Zero-point energy of ¹²¹Sb⁸⁰Se from local energies

The ²Π state of ¹²¹Sb⁸⁰Se, not rotating and with electron spin ignored, is modelled in cm⁻¹ on the whole line by

H = −0.7883 d²/dx² + V, V = 31830y² + 200y³ + 600y⁴, y = 1 − e⁻ˣ < 1.

Here x = 1.5(r − 2.371) for a bond length r in Å, and the reduced mass 48.114 u gives the kinetic coefficient K = 0.7883. V was fitted to CCSD(T)/def2-TZVPP energies from 2.15 to 2.65 Å (rms error 6 cm⁻¹ about its unrounded minimum) and made to keep a single well outside that range; the rounded numbers define H.

Enclose the lowest eigenvalue E₀, and test the spectroscopic formulas for ¹²¹Sb⁸⁰Se against it. All claims are about this model, not about experiment.

Bounds, including any figure marked "at least", are rounded outwards (lower ones down, upper ones up). Slacks and percentages come from the printed numbers.

Expanding, V = 31830(x² − 0.9937x³ + 0.5928x⁴ + …). Perturbation theory then gives levels Y₀₀ + ωₑ(v + ½) − ωₑxₑ(v + ½)², with ωₑ = 2√(0.7883·31830) = 316.8064961, ωₑxₑ = 0.7586392 and Dunham's constant Y₀₀ = 0.0049464.

A Morse curve D(y − η)² has levels (2v + 1)√(KD)(1 − η) − K(v + ½)². With D = 31816.8 and η = −1×10⁻⁵, V minus that curve is about −3.182×10⁻⁶ − 0.6363y + 13.2y² + 200y³ + 600y⁴, which is at least −0.006 (lowest at y = 0.017). So

E₀ ≥ √(0.7883·31816.8)·1.00001 − 0.7883/4 − 0.006 ≥ 158.168.

For A = d/dx + W(y), H = K A†A + U with U = V − KW² + K(1 − y)dW/dy, so E₀ ≥ min U. A linear W repeats the Morse comparison. A term wy² in W would cancel the 200y³ at w ≈ 0.631, and keeps U bounded below for |w| < √(600/0.7883) = 27.6. Take

W = −0.49686 + 200.95y + 0.63y²,
U ≈ 158.21428 − 0.00155y − 2.765y² + 0.4048y³ + 599.7y⁴.

U has minima 158.21112 at y = −0.048 and 158.21106 at y = 0.048, so E₀ ≥ 158.2110. That removes 85% of the Morse bound's slack. It is still 0.0075 under the best upper bound below, 158.2185151. In an uncertified grid solution the discarded K⟨A†A⟩ accounts for under 10⁻⁵ cm⁻¹, and the rest is the mean of U above the bound.

From above, take φ = exp(−200.5x − 201e⁻ˣ). Integrating by parts, 402⟨yⁿ⁺¹⟩ = (1 − n)⟨yⁿ⟩ + n⟨yⁿ⁻¹⟩, so ⟨y⟩ = 0.002488, ⟨y²⟩ = 0.00248756219, ⟨y³⟩ = 6.1880×10⁻⁶ and ⟨y⁴⟩ = 1.85331×10⁻⁵. The kinetic energy is 0.7883·200.5/2, and

E₀ ≤ ⟨H⟩ ≈ 79.0270750 + 79.1791045 + 0.0012376 + 0.0111199, at most 158.218537.

The local energy Hφ/φ ≈ 158.251 − 18.11y² + 200y³ + 600y⁴ has variance σ² = 0.010296. Also V ≥ 31800y², which puts E₁ above 473.2. Temple's inequality, E₀ ≥ ⟨H⟩ − σ²/(E₁ − ⟨H⟩), then lowers ⟨H⟩ by 0.010296/(473.2 − 158.218537) ≈ 0.0000327, to E₀ ≥ 158.218504.

Now multiply φ by a polynomial F(y). Any positive ψ gives Barta's bound E₀ ≥ min Hψ/ψ, which is the factorization with W = −ψ′/ψ; a linear program chooses F for it. Temple's bound uses the F of lowest energy (Ritz's). Each slack is the distance below 158.2185151, relative to the anharmonic shift |E₀ − ωₑ/2| = 0.185.

degree ≤ | Barta | slack | Temple | slack | Ritz (upper) | time
0 | 156.08 | 1160% | 158.218504 | 0.0060% | 158.218537 | 200 ms
2 | 158.179 | 21% | 158.2185081 | 0.0038% | 158.2185186 | 400 ms
4 | 158.2086 | 5.4% | 158.2185149 | 0.00011% | 158.2185151 | 500 ms
6 | 158.21839 | 0.068% | 158.2185150 | 5.4×10⁻⁵% | 158.2185151 | 700 ms
8 | 158.2185128 | 0.0012% | 158.2185150 | 5.4×10⁻⁵% | 158.2185151 | 1.4 s

Barta's certificate for degree ≤ 6 is F = 1 − 0.00309295y + 0.02082y² − 0.19357y³ − 0.6196y⁴ − 0.466y⁵ + 0.262y⁶. Its local energy dips to 158.218401 at y = −0.096, 158.218397 at y = −0.007 and 158.218398 at y = 0.078, while φ has an rms width of 0.050 in y. Sturm's theorem shows that neither F nor (H − 158.21839)(Fφ)/φ has a root with y ≤ 1.

Barta's bound passes Temple's for φ alone at degree 8. For ¹²¹Sb⁸⁰Se the best enclosure is 158.2185150 ≤ E₀ ≤ 158.2185151 cm⁻¹. Hence ωₑ/2 = 158.403 is too high by at least 0.18, ωₑ/2 − ωₑxₑ/4 = 158.21359 is too low by at least 0.0049 and ωₑ/2 − ωₑxₑ/4 + Y₀₀ = 158.2185347 is too high by at least 1.9×10⁻⁵.

Gaps and ratios use the printed bounds unless stated. Intermediate decimals and uncertified values are each rounded from full precision, but the tested formulas use the printed constants. The final lower bound is the table's at degree 6, and the worked certificates are lower rungs.